Ground state of a quantum graph with two independent loops and five Dirichlet ends

The wires are AB, AC, BE, CF, CG, DF, DG, CO, EO, FO, GO of length 1; BD, EH, AO of length 2. On each, the Hamiltonian is −d²/dx². At an end marked O, ψ = 0. At the vertices A to H, ψ is continuous and its outgoing slopes add up to zero. Bound the lowest level λ₁.

Bounds are rounded outwards (lower ones down, upper ones up), and the tabulated energies are rounded up. Gaps come from the printed bounds.

The total length is 17, and cutting EH would isolate a part from O, so rearrangement onto an interval with one free end gives λ₁ ≥ π²/1156 ≥ 0.00853.

The torsion function w solves −w″ = 1. Its vertex values, named after the vertices, obey Σ(own − neighbour's)/ℓ = Σℓ/2, summed over a vertex's wires, of lengths ℓ:

5A − 2B − 2C = 4
−2A + 5B − D − 2E = 4
−A + 4C − F − G = 2
−B + 5D − 2F − 2G = 4
−2B + 5E − H = 4
−2C − 2D + 6F = 3
−2C − 2D + 6G = 3
−E + H = 2

So (A, B, C, D, E, F, G, H) = (1494, 1828, 1115, 1552, 1508, 1087, 1087, 2300)/396.

wire | ℓ | w, with x from the first end | maximum | ∫w | ∫w²
AB | 1 | 83/22 + 133x/99 − x²/2 | 4.616 at B | 77/18 | 18.36
AC | 1 | 83/22 − 181x/396 − x²/2 | 83/22 at A | 3.378 | 11.49
BD | 2 | 457/99 + 43x/66 − x²/2 | 4.828 at x = 43/66 | 9.202 | 42.46
BE | 1 | 457/99 − 61x/198 − x²/2 | 4.616 at B | 189/44 | 18.51
CF | 1 | 1115/396 + 85x/198 − x²/2 | 2.908 at x = 85/198 | 63/22 | 8.20
CG | 1 | 1115/396 + 85x/198 − x²/2 | 2.908 at x = 85/198 | 63/22 | 8.20
DF | 1 | 388/99 − 89x/132 − x²/2 | 3.919 at D | 3.415 | 11.78
DG | 1 | 388/99 − 89x/132 − x²/2 | 3.919 at D | 3.415 | 11.78
EH | 2 | 377/99 + 2x − x²/2 | 5.808 at H | 10.283 | 53.58
AO | 2 | 83/22 − 39x/44 − x²/2 | 83/22 at A | 4.439 | 12.27
CO | 1 | 1115/396 − 917x/396 − x²/2 | 2.816 at C | 1.491 | 2.89
EO | 1 | 377/99 − 655x/198 − x²/2 | 3.808 at E | 1.987 | 5.16
FO | 1 | 1087/396 − 889x/396 − x²/2 | 2.745 at F | 1.456 | 2.75
GO | 1 | 1087/396 − 889x/396 − x²/2 | 2.745 at G | 1.456 | 2.75

For a positive function, the least value of −w″/w is a lower bound (Barta), so λ₁ ≥ 1/max w ≥ 0.1721. As a trial state, w gives λ₁ ≤ ∫w/∫w² ≈ 54.823/210.18, at most 0.2609.

Grounding one more vertex (ψ = 0 there) gives a lowest level of at most λ₂. The new torsion function peaks at 4.730 for A, 7/2 for B, 5.248 for C, 86/17 for D, 3.420 for E, 5.418 for F, 5.418 for G and 4.226 for H. With E grounded it has A = 47/17, B = 173/68, C = 161/68, D = 217/68, F = 40/17, G = 40/17, H = 2 and peaks on BD, so Barta gives λ₂ ≥ 0.292.

With more digits, the energy of w is 54.82323/210.1758 ≈ 0.260845, and its variance is 17/210.1758 − 0.260845² ≈ 0.012845. Temple's bound is 0.260845 − 0.012845/(0.292 − 0.260845), which leaves nothing. Each further step solves −v″ = w and replaces w by v. The table gives its energy and variance, and Temple's bound both with λ₂ ≥ 0.292 and with λ₂ ≥ 0.446, which an exact count of levels proves.

step | upper | variance | lower, with 0.292 | with 0.446 | smaller gap/upper | time so far
1 | 0.26085 | 0.012845 | no bound | 0.1914 | 27% | <1 ms
2 | 0.2507 | 0.000750 | 0.2325 | 0.2468 | 1.6% | 2 ms
3 | 0.2483 | 0.000208 | 0.2435 | 0.2472 | 0.44% | 3 ms
4 | 0.247545 | 6.3×10⁻⁵ | 0.24612 | 0.24722 | 0.13% | 5 ms

With the bound on λ₂ at 1.80 times the last energy, this converges slowly. On a wire of length ℓ, a solution of energy k² is fixed by its end values, which allows an exact count. The number of levels below k² is Σ⌊kℓ/π⌋ plus the number of negative Gaussian pivots of the vertex matrix with diagonal Σ cot kℓ and off-diagonals −1/sin kℓ.

Here every kℓ is below π, so only the pivots count.

k | pivots, A to H | count
0.4972 | 4.34, 3.32, 6.05, 3.89, 2.78, 3.37, 1.98, 0.00012 | 0
0.4973 | 4.33, 3.32, 6.05, 3.88, 2.78, 3.36, 1.98, −0.00053 | 1

The count alone gives 0.247207 ≤ λ₁ ≤ 0.247308. The iteration's best lower bound is sharper, so in all 0.24722 ≤ λ₁ ≤ 0.247308.